Consistent marginals for the spin-(1, ½) XX chain with single-ion anisotropy

Each cell n ∈ ℤ has spins aₙ and bₙ of lengths 1 and ½ (ħ = 1), and

H = Σₙ [aˣₙbˣₙ + aʸₙbʸₙ + bˣₙaˣₙ₊₁ + bʸₙaʸₙ₊₁ + 2 (aᶻₙ)²].

Bound the ground-state energy per cell, e, by requiring a cluster's density matrix to look translation invariant.

Gaps and percentages come from the printed, rounded numbers, unless stated otherwise.

On the consecutive sites a₁, b₁, a₂, b₂, a₃, b₃ (written a₁…b₃), sharing each term equally among its copies gives

K = (1/3) (aˣ₁bˣ₁ + aʸ₁bʸ₁ + aˣ₂bˣ₂ + aʸ₂bʸ₂ + aˣ₃bˣ₃ + aʸ₃bʸ₃) + (1/2) (bˣ₁aˣ₂ + bʸ₁aʸ₂ + bˣ₂aˣ₃ + bʸ₂aʸ₃) + (2/3) [(aᶻ₁)² + (aᶻ₂)² + (aᶻ₃)²],

whose translates add up to H. The lowest sectors of K begin at −0.65114 for total Sᶻ = ±½ (48 states), −0.477 for ±3/2 (35) and 0.208 for ±5/2 (18). So e ≥ −0.6512 (bounds are verified and rounded outwards). Averaged over translations, the true state has the same reduced density matrix (marginal) on a₁…b₂ and a₂…b₃, and minimizing ⟨K⟩ under that condition raises the bound to −0.6098. To see what matters, each row below requires one more operator to have the same mean on all its copies in the cluster. Each was picked for its gain and simplicity, from up to 13 tried at that step. Any last rows that gained almost nothing are left out.

operator | copies' means in the previous optimal density matrix | e ≥ | part of the full gain so far
(aᶻₙ)² | 0.07, 0.21, 0.22 | −0.6202 | 75%
aˣₙbˣₙ + aʸₙbʸₙ | −0.51, −0.42, −0.49 | −0.6109 | 97%

The multipliers of these conditions add terms that cancel between translates. Rounded, they give the certificate

K′ = 0.1 (aˣ₁bˣ₁ + aʸ₁bʸ₁) + 0.6 (aˣ₂bˣ₂ + aʸ₂bʸ₂) + 0.3 (aˣ₃bˣ₃ + aʸ₃bʸ₃) + 0.5 (bˣ₁aˣ₂ + bʸ₁aʸ₂) + 0.5 (bˣ₂aˣ₃ + bʸ₂aʸ₃) + 0.1 (aᶻ₁)² + 1.1 (aᶻ₂)² + 0.8 (aᶻ₃)².

The lowest sectors of K′ begin at −0.61251 for total Sᶻ = ±½, −0.506 for ±3/2 and −0.297 for ±5/2. So e ≥ −0.6126. The last row's −0.6109 uses the multipliers before rounding, and the full −0.6098 uses all the conditions, in separate certificates.

On a₁…a₄, equal shares give −0.6405, and equal marginals on a₁…a₃ and a₂…a₄ give −0.6052.

operator | copies' means in the previous optimal density matrix | e ≥ | part of the full gain so far | lost if only this row is dropped (from unrounded values)
(aᶻₙ)² | 0.10, 0.22, 0.22, 0.10 | −0.6205 | 57% | 78%
aˣₙbˣₙ + aʸₙbʸₙ | −0.512, −0.462, −0.460 | −0.6136 | 76% | 22%
bˣₙaˣₙ₊₁ + bʸₙaʸₙ₊₁ | −0.467, −0.441, −0.506 | −0.6058 | 98% | 22%

Rounded, the multipliers of these conditions give

K″ = 0.1 (aˣ₁bˣ₁ + aʸ₁bʸ₁) + 0.5 (aˣ₂bˣ₂ + aʸ₂bʸ₂) + 0.4 (aˣ₃bˣ₃ + aʸ₃bʸ₃) + 0.4 (bˣ₁aˣ₂ + bʸ₁aʸ₂) + 0.5 (bˣ₂aˣ₃ + bʸ₂aʸ₃) + 0.1 (bˣ₃aˣ₄ + bʸ₃aʸ₄) + 0.1 (aᶻ₁)² + 0.9 (aᶻ₂)² + 0.9 (aᶻ₃)² + 0.1 (aᶻ₄)².

The lowest sectors of K″ begin at −0.6070 for total Sᶻ = ±½, −0.515 for ±3/2 and −0.381 for ±5/2. So e ≥ −0.6070. The last row's −0.6058 uses the multipliers before rounding, and the full −0.6052 uses all the conditions, in separate certificates.

Matrix-product states of bond dimension χ give e ≤ −0.564 (χ = 2), −0.581 (χ = 4), −0.584 (χ = 8) and −0.585 (χ = 16 to 32). The best product state found has −0.414, so the correlation energy is about 0.171. The table's three lower bounds impose no condition, equal means for the terms of H, and equal marginals. The gap from the third to −0.585 is given relative to the correlation energy.

best cluster tried of each length | states | no condition | terms of H | marginals | gap | time
a₁b₁a₂ | 18 | −0.673 | −0.673 | −0.673 | 51% | 0.03 s
a₁…b₂ | 36 | −0.754 | −0.673 | −0.673 | 51% | 0.05 s
b₁…b₃ | 72 | −0.623 | −0.618 | −0.618 | 19% | 0.07 s
a₁…b₃ | 216 | −0.6512 | −0.6109 | −0.6098 | 15% | 0.2 s
a₁…a₄ | 648 | −0.6405 | −0.6058 | −0.6052 | 12% | 1 s

Hence −0.6052 ≤ e ≤ −0.585. The lower bound comes from the marginals on a₁…a₄, by a separate certificate that is not printed. On a₁…a₄, operators outside H close 3% of the gap left at −0.6058.

uncertified mean | optimum on 6 spins | on 7 | trial state
aˣₙbˣₙ + aʸₙbʸₙ | −0.473 | −0.472 | −0.459
bˣₙaˣₙ₊₁ + bʸₙaʸₙ₊₁ | −0.480 | −0.472 | −0.459
(aᶻₙ)² | 0.172 | 0.169 | 0.166

The optimum has entropy 1.00 bits on a₁…b₃ but 1.37 on a₁…b₂, a drop that no translation-invariant state can have. On a₁…a₄ the drop is 0.39 bits.

With coefficient g on O = (aᶻₙ)², equal marginals within a₁…b₃ and freshly optimized trial states with χ ≤ 16 give:

g | e ≥ | e ≤ | product state | gap | ⟨O⟩ at the optimum | in the trial state
0.5 | −0.984 | −0.955 | −0.781 | 17% | 0.350 | 0.354
1 | −0.829 | −0.799 | −0.618 | 17% | 0.275 | 0.273
2 | −0.6098 | −0.585 | −0.414 | 15% | 0.172 | 0.166
3 | −0.471 | −0.451 | −0.303 | 14% | 0.111 | 0.107
4 | −0.379 | −0.362 | −0.236 | 13% | 0.076 | 0.073